Two-sided bounds for a Dirac particle in a charge screened by an exponential cloud

In the continuum in three dimensions (ħ = c = 1, unit mass), the radial Dirac equations are G′ + κG/r = (1 + E − V)F and F′ − κF/r = (1 − E + V)G, with V = −0.6(1/r + 0.01)e^(−0.02r). The less singular solution is taken at r = 0. Bound the lowest level above −1 for κ = −3 (3d5/2), κ = 2 (3d3/2) and κ = −4 (4f7/2). Errors are relative to the binding energy 1 − E.

Bounds are rounded outwards (lower ones down, upper ones up). Errors come from the printed numbers.

Eliminating F shows that Q = ∫[(G′ + κG/r)²/(1 + E − V) + (1 − E + V)G²] dr vanishes on an eigenfunction. Its denominator is positive for E > −1, as V ≤ 0. Completing the square with any guess y(r) for −F/G gives Q ≥ ∫(1 + y²)(L − E)G² dr, where L = V + (1 − y² + y′ − 2κy/r)/(1 + y²). So E ≥ inf L. Since Q falls as E rises, any G with Q < 0 at a trial energy under 1 puts a level below it (Talman's minimax). Averages are taken in G². From a simple start, and with coefficients from convex optimization, each step adds the term that does best and can be rounded and proved in interval arithmetic, with near ties going to the shorter formula. A few of the others, picked by rank, are compared with it, using unrounded and uncertified optima. The tables give L at a few radii, the lower bound's error, and the time to round and prove it. Errors are measured from the middle of a validated node count's interval.

Take κ = −3 (3d5/2). As V ≥ −0.6/r, E ≥ √(1 − (0.6/3)²) ≥ 0.9797 (42%).
1. With y = 0.1011, L = V + (0.98977879 + 0.6066/r)/1.01022121 ≥ 0.9797, tightest at r = ∞.
2. Adding 1/(50 + r) removes 97% of the error. That gain would be 99% as large with e^(−0.02r) and 67% with r/√(0.25 + r²). With y = 0.0855 + 1/(50 + r), y′ + 6y/r = 0.513/r + 5(60 + r)/(r(50 + r)²) and L ≥ 0.98548, tightest at r ≈ 15 and ∞.
3. Adding r e^(−0.02r) removes 99% of the error. That gain would be 98% as large with r/(2500 + r²) and 29% with e^(−0.02r). With y = 0.0849 + 0.8076/(50 + r) + 0.0002956r e^(−0.02r), y′ + 6y/r = 0.5094/r + 4.038(60 + r)/(r(50 + r)²) + 0.000005912(350 − r)e^(−0.02r) and L ≥ 0.9856831, tightest at r ≈ 19.
4. Adding e^(−0.02r) removes 47% of the error. That gain would be 96% as large with r/√(400 + r²) and 26% with r/(2 + r). With y = 0.0849 + 0.97/(50 + r) + 0.000282r e^(−0.02r) − 0.003154e^(−0.02r), y′ + 6y/r = 0.5094/r + 4.85(60 + r)/(r(50 + r)²) + 0.00000564(350 − r)e^(−0.02r) + 0.00006308(r − 300)e^(−0.02r)/r and L ≥ 0.9856844, tightest at r ≈ 11 and 22.
A node count gives 0.985685886 < E < 0.985685887.
step | L(6) | L(11) | L(16) | L(24) | L(40) | error | time
1 | 0.9858 | 0.9858 | 0.9857 | 0.9856 | 0.9853 | 42% | 20 ms
2 | 0.98680 | 0.98560 | 0.98549 | 0.98573 | 0.98630 | 1.4% | 0.1 s
3 | 0.9856834 | 0.9856845 | 0.9856835 | 0.9856859 | 0.9857405 | 0.019% | 0.2 s
4 | 0.9856944 | 0.9856845 | 0.9856849 | 0.9856847 | 0.9857127 | 0.010% | 0.3 s
G = r³ e^(−0.2r) has ⟨V⟩ ≈ −0.034112704 and ⟨0.2²/(1.9856927 − V)⟩ ≈ 0.019805402, whose sum is below −0.0143073, so E ≤ 0.9856927 (0.048%). G = r^2.93 e^(−0.198r) has ⟨V⟩ ≈ −0.0346569305 and ⟨(0.07/r + 0.198)²/(1.9856861 − V)⟩ ≈ 0.0203429301, whose sum is below −0.0143139, so E ≤ 0.9856861 (0.0015%). The Schrödinger equation gives about 0.985887, rest mass included, which these bounds exclude even without the node count.

Take κ = 2 (3d3/2).
1. With y = −0.154, L = V + (0.976284 + 0.616/r)/1.023716 ≥ 0.9536, tightest at r = ∞.
2. Adding r/(0.5 + r) removes 96% of the error. That gain would be 98% as large with r/√(100 + r²). With y = −4.6 + 4.689r/(0.5 + r), y′ − 4y/r = 18.4/r − 9.378(3 + 8r)/(1 + 2r)² and L ≥ 0.984, tightest at r ≈ 11.
3. Adding 1/(50 + r) removes 95% of the error. That gain would be 95% as large with e^(−0.02r). With y = −5.12 + 5.206r/(0.5 + r) + 1.325/(50 + r), y′ − 4y/r = 20.48/r − 10.412(3 + 8r)/(1 + 2r)² − 6.625(40 + r)/(r(50 + r)²) and L ≥ 0.985202, tightest at r ≈ 5.8 and 16.
A node count gives 0.985264977 < E < 0.985264978.
step | L(5) | L(10) | L(16) | L(23) | L(40) | error | time
1 | 0.9600 | 0.9598 | 0.9597 | 0.9596 | 0.9593 | 215% | 20 ms
2 | 0.9936 | 0.9842 | 0.9846 | 0.9856 | 0.9870 | 8.6% | 0.1 s
3 | 0.985253 | 0.985266 | 0.985203 | 0.985272 | 0.985692 | 0.43% | 0.5 s
G = r³ e^(−0.21r) has ⟨V⟩ ≈ −0.03610325 and ⟨(5/r − 0.21)²/(1.985281 − V)⟩ ≈ 0.02138333, whose sum is below −0.014719, so E ≤ 0.985281 (0.11%). G = r^2.82 e^(−0.197r) has ⟨V⟩ ≈ −0.0360206966 and ⟨(4.82/r − 0.197)²/(1.9852653 − V)⟩ ≈ 0.0212859963, whose sum is below −0.0147347, so E ≤ 0.9852653 (0.0022%).

Take κ = −4 (4f7/2). As V ≥ −0.6/r, E ≥ √(1 − (0.6/4)²) ≥ 0.98868 (102%).
1. With y = 0.076, L = V + (0.994224 + 0.608/r)/1.005776 ≥ 0.98851, tightest at r = ∞.
2. Adding r/(100 + r) removes 98% of the error. That gain would be 99% as large with e^(−0.01r). With y = 0.08 − 0.027r/(100 + r), y′ + 8y/r = 0.64/r − 0.108(225 + 2r)/(100 + r)² and L ≥ 0.9943, tightest at r ≈ 27 and 730.
3. Adding e^(−0.02r) removes 99% of the error. That gain would be 99.6% as large with r e^(−0.01r). With y = 0.11 − 0.0752r/(100 + r) − 0.034295e^(−0.02r), y′ + 8y/r = 0.88/r − 0.3008(225 + 2r)/(100 + r)² + 0.0006859(r − 400)e^(−0.02r)/r and L ≥ 0.9944004, tightest at r ≈ 19 and 42.
A node count gives 0.994401770 < E < 0.994401771.
step | L(10) | L(20) | L(29) | L(41) | L(60) | error | time
1 | 0.99493 | 0.99461 | 0.99442 | 0.99417 | 0.99377 | 105% | 20 ms
2 | 0.99545 | 0.99437 | 0.99431 | 0.99442 | 0.99463 | 1.8% | 0.1 s
3 | 0.9944233 | 0.9944005 | 0.9944015 | 0.9944004 | 0.9944110 | 0.024% | 0.2 s
G = r⁴ e^(−0.15r) has ⟨V⟩ ≈ −0.016782735 and ⟨0.15²/(1.9944049 − V)⟩ ≈ 0.011187612, whose sum is below −0.0055951, so E ≤ 0.9944049 (0.056%). G = r^3.86 e^(−0.143r) has ⟨V⟩ ≈ −0.0165188732 and ⟨(0.14/r + 0.143)²/(1.99440207 − V)⟩ ≈ 0.0109209338, whose sum is below −0.00559793, so E ≤ 0.99440207 (0.0053%).

Without the node counts, the best bounds above put E(2) − E(−3) between −0.000485 and −0.000419, which fixes the sign of this spin–orbit splitting, and E(−4) − E(2) between 0.009135 and 0.009201.